Stacking of close-packed layers, with V₂, V₃ and V₄

An infinite stack of close-packed layers has each layer in position A, B or C, unlike the one below. Let δₖ be 1 if layers i − k and i have the same position, and 0 otherwise. The energy is the sum over i of w = V₂δ₂ + V₃δ₃ + V₄δ₄. Bound the least energy per layer, E₀, over all sequences, for (V₂, V₃, V₄) = (−3, 6, 4), (4, 6, 1) and (2, 8, 5).

Call a layer h if its two neighbours have the same position, and c otherwise. Then δ₂ = 1 after h, δ₃ = 1 after cc and δ₄ = 1 after chc, hch or hhh. A sequence is a walk v → v′ on 4 states, the last two symbols, and w(x) is the cost of appending x. For any function u, u(v′) − u(v) telescopes, so E₀ ≥ min [w + u(v′) − u(v)] over all steps. Any cycle's mean cost is an upper bound, and the best u reaches the minimum mean cycle.

For (−3, 6, 4), no step is cheaper than appending h to cc, so E₀ ≥ −3. Howard's policy iteration chooses one step p from each state, at first the cheapest. It keeps the best cycle, reroutes the states that miss it, and solves u(v) = w − (cycle mean) + u(v′) along p. The next round takes the steps of least w + u(v′). The table gives each round's p, after rerouting, and its u.

v | w(c) | w(h) | p₁ | u₁
cc | 6 | −3 | h | −7/3
ch | 4 | −3 | h | 0
hc | 6 | 1 | h | 5/3
hh | 0 | 1 | c | 7/3

Round 1: repeating (hch) = 9R gives E₀ ≤ −2/3. Take u = u₁. Then no excess Δ = w + u(v′) − u(v) + 2/3 is negative:

v | u | Δ(c) | Δ(h)
cc | −7/3 | 20/3 | 0
ch | 0 | 19/3 | 0
hc | 5/3 | 8/3 | 0
hh | 7/3 | 0 | 5/3

Δ vanishes along hh → hc → ch → hh, which repeats (chh), the polytype 9R with layers ABCBCACAB, so E₀ = (2V₂ + V₄)/3 = −2/3. No other cycle ties. A cheapest fault, …(chh) h (chh)…, pays 5/3 on hh → hh. Now vary V₃ alone. As E₀ is concave, certificates at the crossings and limits (not shown) prove the whole table.

a ground state | E₀ | range
(c) = 3C | V₃ | V₃ ≤ −2
(cchh) = 12R | (V₃ − 6)/4 | −2 ≤ V₃ ≤ 10/3
(chh) = 9R | −2/3 | V₃ ≥ 10/3

For (4, 6, 1), no step is cheaper than appending c to hh, so E₀ ≥ 0.

v | w(c) | w(h) | p₁ | u₁
cc | 6 | 4 | h | 1
ch | 1 | 4 | c | 0
hc | 6 | 5 | h | 2
hh | 0 | 5 | c | −1

Round 1: repeating (ch) = 4H gives E₀ ≤ 3. Take u = u₁. Then no excess Δ = w + u(v′) − u(v) − 3 is negative:

v | u | Δ(c) | Δ(h)
cc | 1 | 3 | 0
ch | 0 | 0 | 0
hc | 2 | 2 | 0
hh | −1 | 0 | 2

Δ vanishes along ch → hc → ch, which repeats (ch), the polytype 4H with layers ABCB, so E₀ = (V₂ + 2V₄)/2 = 3. Other cycles, such as (chh) = 9R, have no excess either. In all, 4 steps on 3 states lie on such cycles. The largest eigenvalue of their adjacency matrix is the root 1.3247 of x³ − x − 1, whose logarithm, 0.281, is the residual entropy per layer. Now vary V₃ alone.

a ground state | E₀ | range
(c) = 3C | V₃ | V₃ ≤ 5/2
(cch) = 6H | (5 + V₃)/3 | 5/2 ≤ V₃ ≤ 4
(ch) = 4H | 3 | V₃ ≥ 4

For (2, 8, 5), no step is cheaper than appending c to hh, so E₀ ≥ 0.

v | w(c) | w(h) | p₁ | u₁
cc | 8 | 2 | h | −1
ch | 5 | 2 | h | 0
hc | 8 | 7 | h | 4
hh | 0 | 7 | c | 1

Round 1: repeating (hch) = 9R gives E₀ ≤ 3. Take u = u₁. Then no excess Δ = w + u(v′) − u(v) − 3 is negative:

v | u | Δ(c) | Δ(h)
cc | −1 | 5 | 0
ch | 0 | 6 | 0
hc | 4 | 0 | 0
hh | 1 | 0 | 4

Δ vanishes along hh → hc → ch → hh, which repeats (chh), the polytype 9R with layers ABCBCACAB, so E₀ = (2V₂ + V₄)/3 = 3. Other cycles, such as (cchh) = 12R, have no excess either. In all, 5 steps on 4 states lie on such cycles. The largest eigenvalue of their adjacency matrix is the root 1.2207 of x⁴ − x − 1, whose logarithm, 0.199, is the residual entropy per layer. Now vary V₃ alone.

a ground state | E₀ | range
(c) = 3C | V₃ | V₃ ≤ 4/3
(cchh) = 12R | (4 + V₃)/4 | 4/3 ≤ V₃ ≤ 8
(chh) = 9R | 3 | V₃ ≥ 8